The ground state's angular momentum in a quantum ring in a uniform field

The Hamiltonian H = (−i∇ − A)² acts on the continuum ring 1/2 < r < 1, with ∂ψ/∂r = 0 at r = 1/2 and ψ = 0 at r = 1. The field is B = 4, in the hole too, so A_φ = 2r. Which angular factor e^(imφ) has the lowest level E, and what is E?

Bounds are rounded outwards (lower ones down, upper ones up). Gaps come from the printed numbers.

The enclosed flux is Φ = 2r² quanta, and sector m has the potential (m − Φ)²/r². Since 0.5 ≤ Φ ≤ 2, any m < 0 or m > 2 has a higher potential everywhere than the nearer of those two, and can't be lowest. Put r = 1/2 + ½x and call the radial function f(x). For f > 0 obeying the boundary conditions, a sector's lowest level lies within the range of Hf/f (Barta). When its numerator and denominator are expanded in x^j(1 − x)^(n − j), with n the larger degree, Hf/f is a weighted mean of the ratios of their coefficients. Numerical solutions suggest separating the sectors at 14.

m = 1: Hf = [−(4 + 8x + 4x²)f″ − (4 + 4x)f′ + (1 − 4x + 2x² + 4x³ + x⁴)f]/(1 + 2x + x²), with f′(0) = 0.
  f = (1 − x)(6 + 6x − 3x² − 2x³ + x⁴), f′ = −18x + 3x² + 12x³ − 5x⁴,
  Hf/f = (78 + 246x + 189x² − 42x³ − 67x⁴ − 14x⁵ − 9x⁶ + 2x⁷ + x⁸)/(6 + 18x + 15x² − 2x³ − 6x⁴ + x⁶).
The ratios are 78/6 ≈ 13.00, 870/66 ≈ 13.18, 4095/309 ≈ 13.25, 10626/802 ≈ 13.25, 16628/1259 ≈ 13.21, 16056/1222 ≈ 13.14, 9312/716 ≈ 13.01, 2944/232 ≈ 12.69, 384/32 ≈ 12.00, all below 14.

m = 0: Hf = [−(4 + 4x)f″ − 4f′ + (1 + 3x + 3x² + x³)f]/(1 + x).
  f = (1 − x)(3 + 3x − 2x²), f′ = −10x + 6x²,
  Hf/f = (43 + 84x + 16x² + 6x³ − 3x⁴ − 2x⁵)/(3 + 6x + x² − 2x³).
The ratios are 43/3 ≈ 14.33, 299/21 ≈ 14.24, 782/55 ≈ 14.22, 988/67 ≈ 14.75, 608/38 ≈ 16.00, 144/8 ≈ 18.00, all above 14.

m = 2: Hf = [−(4 + 8x + 4x²)f″ − (4 + 4x)f′ + (9 − 12x − 2x² + 4x³ + x⁴)f]/(1 + 2x + x²).
  f = (1 − x)(5 + 5x + x² − 3x³), f′ = −8x − 12x² + 12x³,
  Hf/f = (77 + 209x + 323x² + 163x³ + 59x⁴ + 15x⁵ − 11x⁶ − 3x⁷)/(5 + 15x + 16x² + 4x³ − 5x⁴ − 3x⁵).
The ratios are 77/5 ≈ 15.40, 748/50 ≈ 14.96, 3194/211 ≈ 15.14, 7608/484 ≈ 15.72, 10816/646 ≈ 16.74, 9152/496 ≈ 18.45, 4256/200 ≈ 21.28, 832/32 ≈ 26.00, all above 14.

So the ground state has m = 1. Polynomials fitted to flatten Hf/f about the numerical energies, checked exactly, for it and for m = 0, which lies about 1.52 higher:
degree | E ≥ | E ≤ | m = 0 level ≥ | ≤ | E's gap/splitting | seconds
3 | 12.6 | 15.0 | 14.2 | 18.0 | 1.6 | 0.009
4 | 12.4 | 14.8 | 14.2 | 15.7 | 1.6 | 0.01
6 | 13.108 | 13.146 | 14.628 | 14.667 | 0.025 | 0.02
8 | 13.12721 | 13.12735 | 14.64786 | 14.64856 | 9.2e-5 | 0.02
11 | 13.1272837 | 13.1272875 | 14.6482165 | 14.6482226 | 2.5e-6 | 0.03

The candidate sectors' lowest levels are about 14.648 (m = 0), 13.127 (m = 1) and 16.490 (m = 2).

The lowest sector as B is scaled:
factor | m | lower | upper
0.3 | 0 | 13.0339 | 13.0340
0.55 | 0 | 13.4114 | 13.4115
0.85 | 1 | 13.2329 | 13.2330
1 | 1 | 13.1272 | 13.1273
1.1 | 1 | 13.1009 | 13.1010
So E is lower at factor 0.85 than at 0.55, although the field is stronger.